# Onsager's bound, improved by the squares of the random-phase approximation: 2 electrons in 4 orbitals of iminoborane

Iminoborane (BH₂N, SMILES B=N). It lies along z. Bond lengths in Å: B–N 1.24. We keep 2 electrons in 4 localized RHF/6-31G* orbitals, and freeze the other 12. Filled in the mean field: 1 = σ(B–N). Empty: 2 = πx*(B–N), 3 = πy*(B–N), 4 = σ*(B–N).

H = Σ h_pq E_pq + ½ Σ (pq|rs) (E_pq E_rs − δ_qr E_ps), where E_pq = a†_p↑ a_q↑ + a†_p↓ a_q↓. It is defined by these rounded integrals, in units of 10 millihartree, with h_pq = h_qp and (pq|rs) = (qp|rs) = (rs|pq). Any others are zero.
h11 = −179, h22 = −67, h33 = −67, h44 = −23, h14 = 12
(11|11) = 79, (11|22) = 49, (11|33) = 49, (11|44) = 67, (22|22) = 46, (22|33) = 43, (22|44) = 48, (33|33) = 46, (33|44) = 48, (44|44) = 61
(12|12) = 2, (13|13) = 2, (14|14) = 13, (23|23) = 2, (24|24) = 5, (34|34) = 5
(11|14) = −12, (22|14) = −2, (33|14) = −2, (44|14) = −8

Proved bounds are rounded outwards, the gaps between them come from the printed numbers, and a number after “at most” is rounded up. Means, estimates and other approximate numbers below are rounded one at a time, so a list of them can miss its exact total in the last digit, and one that shows as zero may just be small. The bounds and gains that are used to compare choices come from unrounded coefficients, so a proof with rounded ones can differ from them. Choices that are combined are tuned again together, so their gains do not simply add.

The aim is to bound the lowest energy E of 2 electrons from below, by writing H as nonnegative operators plus a one-electron operator. Write E12 for E_pq with p = 1 and q = 2, n1 = E11, T12 = E12 + E21 and |A|² = A†A.

## The repulsion as a sum of squares

Measure the densities from their mean-field values: δn1 = n1 − 2, δn2 = n2, δn3 = n3 and δn4 = n4. Let X_pq be δn_p for p = q and T_pq for p < q, and W = ½ Σ (pq|rs) X_pq X_rs, summed over p ≤ q and r ≤ s. Then H − W = Σ h_pq E_pq + J − S. Here J is the mean field's Hartree potential less its Hartree energy, and S = ½ Σ (pr|rq) E_pq is the self-interaction:
J = −158 + 158 n1 + 98 n2 + 98 n3 + 134 n4 − 24 T14
S = 48 n1 + 27.5 n2 + 27.5 n3 + 42 n4 − 10 T14

Completing the square in each X in turn (a Cholesky factorization) writes W as a sum of squares of Hermitian operators, whose weights are all positive: δn1 40, δn2 7.8, δn3 2.7, δn4 0.62, T12 1.0, T13 1.0, T14 4.5, T23 1.0, T24 2.5, T34 2.5. Dropping W, as Onsager did, leaves
H ≥ −158 − 69 n1 + 3.5 n2 + 3.5 n3 + 69 n4 − 2 T14
A one-electron operator is least when the lowest eigenvectors of its matrix are filled with two electrons each. Its eigenvalues, rounded down, are −69.03, 3.5, 3.5 and 69.02, so E ≥ −158 − 2·69.03 = −296.06. Here and below, weights and slacks are shown rounded, but the weights' signs and the bounds on the eigenvalues were checked in exact arithmetic.

## A trial state

H is small enough to diagonalize numerically, so we use the ground state and its energy to choose a short trial state, allowing up to seven configurations and 26 determinants in all. For an upper bound, mix these configurations, where |2000⟩ means a†_1↑ a†_1↓ acting on the vacuum, and so on:
φ1 = |2000⟩
φ2 = |0002⟩
The determinant |2000⟩ has the energy −2·179 + 79 = −279. By the Slater–Condon rules, the lower triangle of ⟨φi|H + 279|φj⟩ is
φ1: 0
φ2: 13, 294
Take ψ = 20 φ1 − φ2. Then ⟨ψ|H + 279|ψ⟩ = −226 and ⟨ψ|ψ⟩ = 401, so E ≤ −279 − 226/401 ≤ −279.56.

## Where the slack is

Dropping W treats every X as if it could stay at zero. But in |2000⟩ a transition density T_ia, from an orbital i to an emptier orbital a, has ⟨T_ia²⟩ = n_i − n_a, so the loss should be near ½ Σ (n_i − n_a)(ia|ia) = 2 + 2 + 13 = 17. The bounds are in fact about 16.50 apart, of which ⟨W⟩ in ψ is 15.75, and 0.75 is the one-electron operator's mean in ψ above its minimum.

## Squares that nearly vanish on the ground state

The de-excitation E_ia gives zero on the mean-field state, so a square built around it wastes little. With a little T_ia added, w E_ia + c T_ia = (w + c) E_ia + c E_ai has the form of an annihilation operator of the random-phase approximation. For any C = Σ c_pq X_pq and w > 0,
|w E_ia + C|²/w = w E_ai E_ia + ½ (T_ia C + C T_ia) + C²/w + ½ [E_ai − E_ia, C].
The two middle terms come out of W. The commutator is a one-electron operator, by [E_pq, E_rs] = δ_qr E_ps − δ_ps E_rq. The first term has to be paid for by the gap between the two orbitals' levels, which are the coefficients of n_i and n_a in the bound on H above. The operator E_ai E_ia is at most 2, and vanishes if a is empty or i is full, so for any split w = u + v with u, v ≥ 0,
2u (2 − n_i) + 2v n_a − w E_ai E_ia ≥ 0.
Subtracting this from H raises level i by 2u and lowers level a by 2v. For an estimate take C = c T_ia alone. It uses up the term ½ K T_ia² of W, where K = (ia|ia), when c + c²/w = K/2, and its commutator c (n_a − n_i) then gains c for each electron that i has more than a. The levels meet when 2w + 2c reaches their gap Δ, which gives c = KΔ/(2K + 2Δ).

| excitation i → a | K | Δ | c | w | estimated gain |
| --- | --- | --- | --- | --- | --- |
| 1 → 2 | 2 | 72.5 | 0.97 | 35.3 | 1.9 |
| 1 → 3 | 2 | 72.5 | 0.97 | 35.3 | 1.9 |
| 1 → 4 | 13 | 138 | 5.94 | 63.1 | 11.9 |

Excitations that share an orbital have to share its distance from the Fermi level, so begin with the best set that share none, leaving out any that gains under a tenth as much as the largest. That is 1 → 4 alone, for an estimated gain of 11.9. Once T_ia² is used up, W can stay positive only if its other terms with T_ia go too. So each further X_pq enters C with about (ia|pq)/(1 + 2c/w), less whatever any other squares already take of that coupling. Since all the levels have to fit around one Fermi level, we take w and its split into u and v from a numerical optimization of every coefficient, and then tune them to suit this rule for C.

For 1 → 4 take u = 22 and v = 39:
88 − 44 n1 + 78 n4 − 61 E41E14 ≥ 0
|61 E14 + C14|²/61 ≥ 0, with C14 = 5.92 T14 − 10 δn1 − 1.7 δn2 − 1.7 δn3 − 6.7 δn4
½ [E41 − E14, C14] = −5.92 n1 + 5.92 n4 − 1.65 T14

Subtract all these nonnegative operators from H. An exact Cholesky factorization confirms that what remains of W is still a sum of squares. Its terms in the T_ia² are roughly
1.0 T12² + 1.0 T13² + 0.0055 T14²
Dropping it leaves
H ≥ −246 − 19.08 n1 + 3.5 n2 + 3.5 n3 − 14.92 n4 − 0.35 T14
Its eigenvalues, rounded down, are −19.11, −14.9, 3.5 and 3.5, so E ≥ −246 − 2·19.11 = −284.22.

The lower bound is at most 4.66 below the upper bound. Evaluating each nonnegative part in ψ shows where that slack lies.

| part | slack |
| --- | --- |
| the bound on E41E14 | 0.30 |
| the square for 1 → 4 | 0.22 |
| what remains of W | 4.05 |
| the one-electron part | 0.08 |
| rounding of the total and of the rows above | 0.01 |

## What to add next

- A square for another excitation takes its exchange integral out of W, but competes for the same gaps.
- The bound on E_ai E_ia is loose when both electrons have moved from i to a. Squares of pair operators can put that slack to use. A plain square leaves a loss of K − 2c = K²/(K + Δ), which is roughly twice the pair's true correlation energy, so they should win back about half of that.
- Any sum q of the δn is an integer, so q(q + 1) ≥ 0 and q(q − 1) ≥ 0. Subtracting a multiple of the first spends some of W to lower those orbitals' levels, and of the second to raise them, which can leave more room for u and v.
- A leftover term in T_ia lets the one-electron part mix i and a without paying any repulsion. Centring the squares on another density adds that density's potential, which can cancel the term.

With every coefficient optimized numerically, the inequalities used so far would give about −284.18. The table has a selection of candidates. The last column is how much each candidate would add to that, optimized in the same way (computed, not proved).

| candidate | evidence | gain |
| --- | --- | --- |
| a square for 1 → 2 | what remains of W's T12² term is 2.0 in ψ, and level 2 is now 22.6 above level 1 | 1.95 |
| a square for 1 → 3 | what remains of W's T13² term is 2.0 in ψ, and level 3 is now 22.6 above level 1 | 1.95 |
| pair squares for 1 → 4 | ½ K²/(K + Δ) ≈ 0.56 | 0.55 |
| a downward shift of levels 1 and 4 | now at −19.1 and −14.9 | 0.00 |
| an upward shift of levels 1 and 4 | now at −19.1 and −14.9 | 0.00 |
| new centres | T14 has the coefficient −0.4, and level 4 is now 4.2 above level 1 | 0.06 |

Go through the best candidates in order of gain, keeping each that still adds enough to those already kept, up to three now and two more in a second and last round. What counts as enough is set afresh in each round, from its best gain and the distance to the upper bound. Take a square for 1 → 2, a square for 1 → 3 and pair squares for 1 → 4, for a bound of about −279.75.

After that the others would add: a downward shift of levels 1 and 4, 0.01; an upward shift of levels 1 and 4, 0.00; new centres, 0.01. None of these is much more than a tenth of the distance to the upper bound, so stop there.

## The improved proof

Start again from Onsager's form of H, with new weights and with operators D in place of the C. The weights are found as before, and the D follow the same rule as the C. With that rule and the rounding, the proof can fall short of the optimized bound.

With the pair operator P_p = a_p↓ a_p↑, the bound on E_ai E_ia still holds after subtracting 2u |P_i†|² + 2v |P_a|². Put in their place 2u |P_i† + t P_a†|² + 2v |P_a + t P_i|², which nearly vanish if −t is near the amplitude for moving the pair from i to a. Since 2 (P_a†P_i + P_i†P_a) = T_ia² − 2 E_ai E_ia + n_a − n_i, 2|P_i|² ≤ n_i and 2|P_a†|² ≤ 2 − n_a, that gives
2u (2 − n_i) + 2v n_a + ½ s (T_ia² + n_a − n_i) + u t² (2 − n_a) + v t² n_i − w E_ai E_ia ≥ 0,
where s = 2 (u + v) t and w = u + v + s. We round u t² and v t² up.

For 1 → 4 take u = 0, v = 62 and s = 6, so that t ≈ 0.05:
−2.85 n1 + 127 n4 + 3 T14² − 68 E41E14 ≥ 0
|68 E14 + D14|²/68 ≥ 0, with D14 = 3.33 T14 − 10.9 δn1 − 1.8 δn2 − 1.8 δn3 − 7.3 δn4
½ [E41 − E14, D14] = −3.33 n1 + 3.33 n4 − 1.8 T14

For 1 → 2 take u = 0 and v = 32:
64 n2 − 32 E21E12 ≥ 0
|32 E12 + D12|²/32 ≥ 0, with D12 = 0.97 T12
½ [E21 − E12, D12] = −0.97 n1 + 0.97 n2

For 1 → 3 take u = 0 and v = 32:
64 n3 − 32 E31E13 ≥ 0
|32 E13 + D13|²/32 ≥ 0, with D13 = 0.97 T13
½ [E31 − E13, D13] = −0.97 n1 + 0.97 n3

Subtract all these nonnegative operators from H. An exact Cholesky factorization confirms that what remains of W is still a sum of squares. Its terms in the T_ia² are roughly
0.00060 T12² + 0.00060 T13² + 0.0069 T14²
Dropping it leaves
H ≥ −158 − 60.88 n1 − 61.47 n2 − 61.47 n3 − 61.33 n4 − 0.2 T14
Its eigenvalues, rounded down, are −61.47, −61.47, −61.41 and −60.81, so E ≥ −158 − 2·61.47 = −280.94.

The lower bound is at most 1.38 below the upper bound. Evaluating each nonnegative part in ψ shows where that slack lies.

| part | slack |
| --- | --- |
| the bound on E41E14 | 0.01 |
| the square for 1 → 4 | 0.00 |
| the bound on E21E12 | 0.00 |
| the square for 1 → 2 | 0.06 |
| the bound on E31E13 | 0.00 |
| the square for 1 → 3 | 0.06 |
| what remains of W | 0.07 |
| the one-electron part | 1.18 |

## Result

So −280.94 ≤ E ≤ −279.56 is proved for this Hamiltonian. The window is 1.38 wide (about 14 millihartree), against the 0.56 by which the upper bound lies below the mean-field determinant. Diagonalizing in floating point gives E ≈ −279.61, which isn't part of the proof.

# The same method for 2 electrons in 4 orbitals of iminoborane with its B–N bond stretched to 1.75 Å

Iminoborane (BH₂N, SMILES B=N), with its B–N bond stretched from 1.24 to 1.75 Å. It lies along z. We keep 2 electrons in 4 localized RHF/6-31G* orbitals, and freeze the other 12. Filled in the mean field: 1 = σ(B–N). Empty: 2 = πx*(B–N), 3 = πy*(B–N), 4 = σ*(B–N).

H = Σ h_pq E_pq + ½ Σ (pq|rs) (E_pq E_rs − δ_qr E_ps), where E_pq = a†_p↑ a_q↑ + a†_p↓ a_q↓. It is defined by these rounded integrals, in units of 10 millihartree, with h_pq = h_qp and (pq|rs) = (qp|rs) = (rs|pq). Any others are zero.
h11 = −135, h22 = −68, h33 = −68, h44 = −61, h14 = 10
(11|11) = 64, (11|22) = 41, (11|33) = 41, (11|44) = 59, (22|22) = 43, (22|33) = 40, (22|44) = 44, (33|33) = 43, (33|44) = 44, (44|44) = 60
(12|12) = 2, (13|13) = 2, (14|14) = 15, (23|23) = 2, (24|24) = 4, (34|34) = 4
(11|14) = −10, (22|14) = 2, (33|14) = 2, (44|14) = −5
(12|24) = 1, (13|34) = 1

The aim is to bound the lowest energy E of 2 electrons from below, by writing H as nonnegative operators plus a one-electron operator.

## The repulsion as a sum of squares

Measure the densities from their mean-field values: δn1 = n1 − 2, δn2 = n2, δn3 = n3 and δn4 = n4. Then H − W = Σ h_pq E_pq + J − S.
J = −128 + 128 n1 + 82 n2 + 82 n3 + 118 n4 − 20 T14
S = 41.5 n1 + 25.5 n2 + 25.5 n3 + 41.5 n4 − 6.5 T14

Completing the square in each X in turn (a Cholesky factorization) writes W as a sum of squares of Hermitian operators, whose weights are all positive: δn1 32, δn2 8.4, δn3 2.7, δn4 1.5, T12 1.0, T13 1.0, T14 4.3, T23 1.0, T24 1.8, T34 1.8. Dropping W, as Onsager did, leaves
H ≥ −128 − 48.5 n1 − 11.5 n2 − 11.5 n3 + 15.5 n4 − 3.5 T14
Its eigenvalues, rounded down, are −48.7, −11.5, −11.5 and 15.69, so E ≥ −128 − 2·48.7 = −225.4.

## A trial state

H is small enough to diagonalize numerically, so we use the ground state and its energy to choose a short trial state, allowing up to seven configurations and 26 determinants in all. For an upper bound, mix these configurations, where |2000⟩ means a†_1↑ a†_1↓ acting on the vacuum, and so on:
φ1 = |2000⟩
φ2 = |0002⟩
The determinant |2000⟩ has the energy −2·135 + 64 = −206. By the Slater–Condon rules, the lower triangle of ⟨φi|H + 206|φj⟩ is
φ1: 0
φ2: 15, 144
Take ψ = 10 φ1 − φ2. Then ⟨ψ|H + 206|ψ⟩ = −156 and ⟨ψ|ψ⟩ = 101, so E ≤ −206 − 156/101 ≤ −207.54.

## Where the slack is

Dropping W treats every X as if it could stay at zero. But in |2000⟩ a transition density T_ia, from an orbital i to an emptier orbital a, has ⟨T_ia²⟩ = n_i − n_a, so the loss should be near ½ Σ (n_i − n_a)(ia|ia) = 2 + 2 + 15 = 19. The bounds are in fact about 17.86 apart, of which ⟨W⟩ in ψ is 16.19, and 1.67 is the one-electron operator's mean in ψ above its minimum.

## Squares that nearly vanish on the ground state

| excitation i → a | K | Δ | c | w | estimated gain |
| --- | --- | --- | --- | --- | --- |
| 1 → 2 | 2 | 37 | 0.95 | 17.6 | 1.9 |
| 1 → 3 | 2 | 37 | 0.95 | 17.6 | 1.9 |
| 1 → 4 | 15 | 64 | 6.1 | 25.9 | 12.2 |

Excitations that share an orbital have to share its distance from the Fermi level, so begin with the best set that share none, leaving out any that gains under a tenth as much as the largest. That is 1 → 4 alone, for an estimated gain of 12.2. Once T_ia² is used up, W can stay positive only if its other terms with T_ia go too. So each further X_pq enters C with about (ia|pq)/(1 + 2c/w), less whatever any other squares already take of that coupling.

For 1 → 4 take u = 7.9 and v = 13:
31.6 − 15.8 n1 + 26 n4 − 20.9 E41E14 ≥ 0
|20.9 E14 + C14|²/20.9 ≥ 0, with C14 = 5.85 T14 − 6.4 δn1 + 1.3 δn2 + 1.3 δn3 − 3.2 δn4
½ [E41 − E14, C14] = −5.85 n1 + 5.85 n4 − 1.6 T14

Subtract all these nonnegative operators from H. An exact Cholesky factorization confirms that what remains of W is still a sum of squares. Its terms in the T_ia² are roughly
1.0 T12² + 1.0 T13² + 0.013 T14²
Dropping it leaves
H ≥ −159.6 − 26.85 n1 − 11.5 n2 − 11.5 n3 − 16.35 n4 − 1.9 T14
Its eigenvalues, rounded down, are −27.19, −16.02, −11.5 and −11.5, so E ≥ −159.6 − 2·27.19 = −213.98.

The lower bound is at most 6.44 below the upper bound.

| part | slack |
| --- | --- |
| the bound on E41E14 | 0.41 |
| the square for 1 → 4 | 0.97 |
| what remains of W | 4.16 |
| the one-electron part | 0.89 |
| rounding of the total and of the rows above | 0.01 |

## What to add next

With every coefficient optimized numerically, the inequalities used so far would give about −213.86. The table has a selection of candidates. The last column is how much each candidate would add to that, optimized in the same way (computed, not proved).

| candidate | evidence | gain |
| --- | --- | --- |
| a square for 1 → 2 | what remains of W's T12² term is 2.0 in ψ, and level 2 is now 15.4 above level 1 | 2.20 |
| a square for 1 → 3 | what remains of W's T13² term is 2.0 in ψ, and level 3 is now 15.4 above level 1 | 2.20 |
| pair squares for 1 → 4 | ½ K²/(K + Δ) ≈ 1.42 | 1.40 |
| a downward shift of levels 1 and 4 | now at −26.9 and −16.4 | 0.00 |
| an upward shift of levels 1 and 4 | now at −26.9 and −16.4 | 0.00 |
| new centres | T14 has the coefficient −1.9, and level 4 is now 10.5 above level 1 | 0.97 |

Take a square for 1 → 2, a square for 1 → 3 and pair squares for 1 → 4, for a bound of about −208.19.

After that the others would add: a downward shift of levels 1 and 4, 0.05; an upward shift of levels 1 and 4, 0.00; new centres, 0.15.

Take new centres as well, for a bound of about −208.04.

## The improved proof

Start again from Onsager's form of H, with new weights and with operators D in place of the C.

For 1 → 4 take u = 0, v = 23.8 and s = 5.8, so that t ≈ 0.12:
−2.54 n1 + 50.5 n4 + 2.9 T14² − 29.6 E41E14 ≥ 0
|29.6 E14 + D14|²/29.6 ≥ 0, with D14 = 4.04 T14 − 7.9 δn1 + 1.6 δn2 + 1.6 δn3 − 3.9 δn4
½ [E41 − E14, D14] = −4.04 n1 + 4.04 n4 − 2 T14

For 1 → 2 take u = 0 and v = 14.1:
28.2 n2 − 14.1 E21E12 ≥ 0
|14.1 E12 + D12|²/14.1 ≥ 0, with D12 = 0.93 T12 + 0.9 T24
½ [E21 − E12, D12] = −0.93 n1 + 0.93 n2 − 0.45 T14

For 1 → 3 take u = 0 and v = 14.1:
28.2 n3 − 14.1 E31E13 ≥ 0
|14.1 E13 + D13|²/14.1 ≥ 0, with D13 = 0.93 T13 + 0.9 T34
½ [E31 − E13, D13] = −0.93 n1 + 0.93 n3 − 0.45 T14

To recentre, replace each X by X − x in the D and in what remains of W, and each E_ia in its square by E_ia − x_ia/2. These squares stay nonnegative, and the commutators don't change. The x are tuned numerically along with the weights, and x_ia tends to have the opposite sign to the leftover coefficient of T_ia:
−0.04 for δn1, 0.02 for δn4, 0.02 for T14
The old squares minus the new ones is linear in the X, and joins the one-electron part. It is Σ (pq|rs) x_pq (X_rs − ½ x_rs) + ½ Σ (w − 2s) x_ia (T_ia − ½ x_ia). That comes to
3.1332 − 1.58 n1 − 0.72 n2 − 0.72 n3 − 1.26 n4 + 0.78 T14

Subtract all these nonnegative operators from H. An exact Cholesky factorization confirms that what remains of W is still a sum of squares. Its terms in the T_ia² are roughly
0.0087 T12² + 0.0087 T13² + 0.0086 T14²
Dropping it leaves
H ≥ −124.8668 − 41.64 n1 − 41.35 n2 − 41.35 n3 − 40.3 n4 + 0.18 T14
Its eigenvalues, rounded down, are −41.67, −41.35, −41.35 and −40.28, so E ≥ −124.8668 − 2·41.67 = −208.2068.

The lower bound is at most 0.67 below the upper bound.

| part | slack |
| --- | --- |
| the bound on E41E14 | 0.04 |
| the square for 1 → 4 | 0.06 |
| the bound on E21E12 | 0.00 |
| the square for 1 → 2 | 0.12 |
| the bound on E31E13 | 0.00 |
| the square for 1 → 3 | 0.12 |
| what remains of W | 0.23 |
| the one-electron part | 0.09 |
| rounding of the total and of the rows above | 0.01 |

## Result

So, rounding outwards, −208.21 ≤ E ≤ −207.54 is proved for this Hamiltonian. The window is 0.67 wide (about 6.7 millihartree), against the 1.54 by which the upper bound lies below the mean-field determinant. Diagonalizing in floating point gives E ≈ −207.60, which isn't part of the proof.

# The same method for three empty orbitals and one lone pair of iminoborane with its B–N bond stretched to 3.15 Å

Iminoborane (BH₂N, SMILES B=N), with its B–N bond stretched from 1.24 to 3.15 Å. It lies along z. We keep 2 electrons in 4 localized RHF/6-31G* orbitals, and freeze the other 12. Filled in the mean field: 1 = sp(B). Empty: 2 = px(B), 3 = py(B), 4 = pz(N). The exchange integrals (pq|pq) listed below are rounded up, to keep the repulsion positive.

H = Σ h_pq E_pq + ½ Σ (pq|rs) (E_pq E_rs − δ_qr E_ps), where E_pq = a†_p↑ a_q↑ + a†_p↓ a_q↓. It is defined by these rounded integrals, in units of 10 millihartree, with h_pq = h_qp and (pq|rs) = (qp|rs) = (rs|pq). Any others are zero.
h11 = −88, h22 = −70, h33 = −70, h44 = −32, h14 = 6
(11|11) = 47, (11|22) = 42, (11|33) = 42, (11|44) = 28, (22|22) = 48, (22|33) = 43, (22|44) = 20, (33|33) = 48, (33|44) = 20, (44|44) = 74
(12|12) = 8, (13|13) = 8, (14|14) = 6, (23|23) = 3, (24|24) = 1, (34|34) = 1
(11|14) = −6, (22|14) = −7, (33|14) = −7, (44|14) = 12
(12|24) = −2, (13|34) = −2

The aim is to bound the lowest energy E of 2 electrons from below, by writing H as nonnegative operators plus a one-electron operator.

## The repulsion as a sum of squares

Measure the densities from their mean-field values: δn1 = n1 − 2, δn2 = n2, δn3 = n3 and δn4 = n4. Then H − W = Σ h_pq E_pq + J − S.
J = −94 + 94 n1 + 84 n2 + 84 n3 + 56 n4 − 12 T14
S = 34.5 n1 + 30 n2 + 30 n3 + 41 n4 + T14

Completing the square in each X in turn (a Cholesky factorization) writes W as a sum of squares of Hermitian operators, whose weights are all positive: δn1 24, δn2 5.2, δn3 3.8, δn4 27, T12 4.0, T13 4.0, T14 0.50, T23 1.5, T24 0.25, T34 0.25. Dropping W, as Onsager did, leaves
H ≥ −94 − 28.5 n1 − 16 n2 − 16 n3 − 17 n4 − 7 T14
Its eigenvalues, rounded down, are −31.81, −16, −16 and −13.7, so E ≥ −94 − 2·31.81 = −157.62.

## A trial state

H is small enough to diagonalize numerically, so we use the ground state and its energy to choose a short trial state, allowing up to seven configurations and 26 determinants in all. For an upper bound, mix these configurations, where |2000⟩ means a†_1↑ a†_1↓ acting on the vacuum, and so on:
φ1 = |2000⟩
φ2 = |0200⟩ + |0020⟩
φ3 = |0002⟩
The determinant |2000⟩ has the energy −2·88 + 47 = −129. By the Slater–Condon rules, the lower triangle of ⟨φi|H + 129|φj⟩ is
φ1: 0
φ2: 16, 80
φ3: 6, 2, 139
Take ψ = 50 φ1 − 9 φ2 − 2 φ3. Then ⟨ψ|H + 129|ψ⟩ = −8492 and ⟨ψ|ψ⟩ = 2666, so E ≤ −129 − 8492/2666 ≤ −132.18.

## Where the slack is

Dropping W treats every X as if it could stay at zero. But in |2000⟩ a transition density T_ia, from an orbital i to an emptier orbital a, has ⟨T_ia²⟩ = n_i − n_a, so the loss should be near ½ Σ (n_i − n_a)(ia|ia) = 8 + 8 + 6 = 22. The bounds are in fact about 25.44 apart, of which ⟨W⟩ in ψ is 17.26, and 8.17 is the one-electron operator's mean in ψ above its minimum. Rounding accounts for the remaining 0.01.

## Squares that nearly vanish on the ground state

| excitation i → a | K | Δ | c | w | estimated gain |
| --- | --- | --- | --- | --- | --- |
| 1 → 2 | 8 | 12.5 | 2.44 | 3.8 | 4.9 |
| 1 → 3 | 8 | 12.5 | 2.44 | 3.8 | 4.9 |
| 1 → 4 | 6 | 11.5 | 1.97 | 3.8 | 3.9 |

Excitations that share an orbital have to share its distance from the Fermi level, so begin with the best set that share none, leaving out any that gains under a tenth as much as the largest. That is 1 → 2 alone, for an estimated gain of 4.9. Once T_ia² is used up, W can stay positive only if its other terms with T_ia go too. So each further X_pq enters C with about (ia|pq)/(1 + 2c/w), less whatever any other squares already take of that coupling.

For 1 → 2 take u = 0 and v = 5.6:
11.2 n2 − 5.6 E21E12 ≥ 0
|5.6 E12 + C12|²/5.6 ≥ 0, with C12 = 2.69 T12 − T24
½ [E21 − E12, C12] = −2.69 n1 + 2.69 n2 + 0.5 T14

Subtract all these nonnegative operators from H. An exact Cholesky factorization confirms that what remains of W is still a sum of squares. Its terms in the T_ia² are roughly
0.018 T12² + 4.0 T13² + 3.0 T14²
Dropping it leaves
H ≥ −94 − 25.81 n1 − 29.89 n2 − 16 n3 − 17 n4 − 7.5 T14
Its eigenvalues, rounded down, are −30.11, −29.89, −16 and −12.71, so E ≥ −94 − 2·30.11 = −154.22.

The lower bound is at most 22.04 below the upper bound.

| part | slack |
| --- | --- |
| the bound on E21E12 | 0.34 |
| the square for 1 → 2 | 0.50 |
| what remains of W | 12.22 |
| the one-electron part | 8.97 |
| rounding of the total and of the rows above | 0.01 |

## What to add next

With every coefficient optimized numerically, the inequalities used so far would give about −154.11. The table has a selection of candidates. The last column is how much each candidate would add to that, optimized in the same way (computed, not proved).

| candidate | evidence | gain |
| --- | --- | --- |
| a square for 1 → 3 | what remains of W's T13² term is 5.0 in ψ, and level 3 is now 9.8 above level 1 | 2.94 |
| a square for 1 → 4 | what remains of W's T14² term is 5.2 in ψ, and level 4 is now 8.8 above level 1 | 6.23 |
| pair squares for 1 → 2 | ½ K²/(K + Δ) ≈ 1.56 | 0.42 |
| a downward shift of levels 1 and 2 | now at −25.8 and −29.9 | 0.94 |
| an upward shift of levels 1 and 2 | now at −25.8 and −29.9 | 0.00 |
| new centres | T14 has the coefficient −7.5, and level 4 is now 8.8 above level 1 | 5.65 |

Take a square for 1 → 4, new centres and a square for 1 → 3, for a bound of about −138.62.

After that the others would add: pair squares for 1 → 2, 0.65; a downward shift of levels 1 and 2, 0.52; an upward shift of levels 1 and 2, 0.00. None of these is much more than a tenth of the distance to the upper bound, so stop there.

## The improved proof

Start again from Onsager's form of H, with new weights and with operators D in place of the C.

For 1 → 2 take u = 0 and v = 2.9:
5.8 n2 − 2.9 E21E12 ≥ 0
|2.9 E12 + D12|²/2.9 ≥ 0, with D12 = 2.25 T12 − 0.8 T24
½ [E21 − E12, D12] = −2.25 n1 + 2.25 n2 + 0.4 T14

For 1 → 4 take u = 0 and v = 5.2:
10.4 n4 − 5.2 E41E14 ≥ 0
|5.2 E14 + D14|²/5.2 ≥ 0, with D14 = 2.12 T14 − 3.3 δn1 − 3.8 δn2 − 3.8 δn3 + 6.6 δn4
½ [E41 − E14, D14] = −2.12 n1 + 2.12 n4 − 4.95 T14

For 1 → 3 take u = 0 and v = 2.9:
5.8 n3 − 2.9 E31E13 ≥ 0
|2.9 E13 + D13|²/2.9 ≥ 0, with D13 = 2.25 T13 − 0.8 T34
½ [E31 − E13, D13] = −2.25 n1 + 2.25 n3 + 0.4 T14

To recentre, replace each X by X − x in the D and in what remains of W, and each E_ia in its square by E_ia − x_ia/2. The x are tuned numerically along with the weights, and x_ia tends to have the opposite sign to the leftover coefficient of T_ia:
−0.4 for δn1, 0.16 for δn2, 0.16 for δn3, 0.1 for δn4, 0.16 for T14
The old squares minus the new ones is linear in the X, and joins the one-electron part. It is Σ (pq|rs) x_pq (X_rs − ½ x_rs) + ½ Σ w x_ia (T_ia − ½ x_ia). That comes to
6.10872 − 3.52 n1 − 1.36 n2 − 1.36 n3 + 4.52 n4 + 2.736 T14

Subtract all these nonnegative operators from H. An exact Cholesky factorization confirms that what remains of W is still a sum of squares. Its terms in the T_ia² are roughly
0.0043 T12² + 0.0043 T13² + 0.016 T14²
Dropping it leaves
H ≥ −87.89128 − 25.4 n1 − 25.41 n2 − 25.41 n3 − 25 n4 − 0.114 T14
Its eigenvalues, rounded down, are −25.44, −25.41, −25.41 and −24.97, so E ≥ −87.89128 − 2·25.44 = −138.77128.

The lower bound is at most 6.60 below the upper bound.

| part | slack |
| --- | --- |
| the bound on E21E12 | 0.18 |
| the square for 1 → 2 | 1.15 |
| the bound on E41E14 | 0.02 |
| the square for 1 → 4 | 1.79 |
| the bound on E31E13 | 0.18 |
| the square for 1 → 3 | 1.15 |
| what remains of W | 2.04 |
| the one-electron part | 0.08 |
| rounding of the total and of the rows above | 0.01 |

## Result

So, rounding outwards, −138.78 ≤ E ≤ −132.18 is proved for this Hamiltonian. The window is 6.60 wide (about 66 millihartree), against the 3.18 by which the upper bound lies below the mean-field determinant. Diagonalizing in floating point gives E ≈ −132.19, which isn't part of the proof.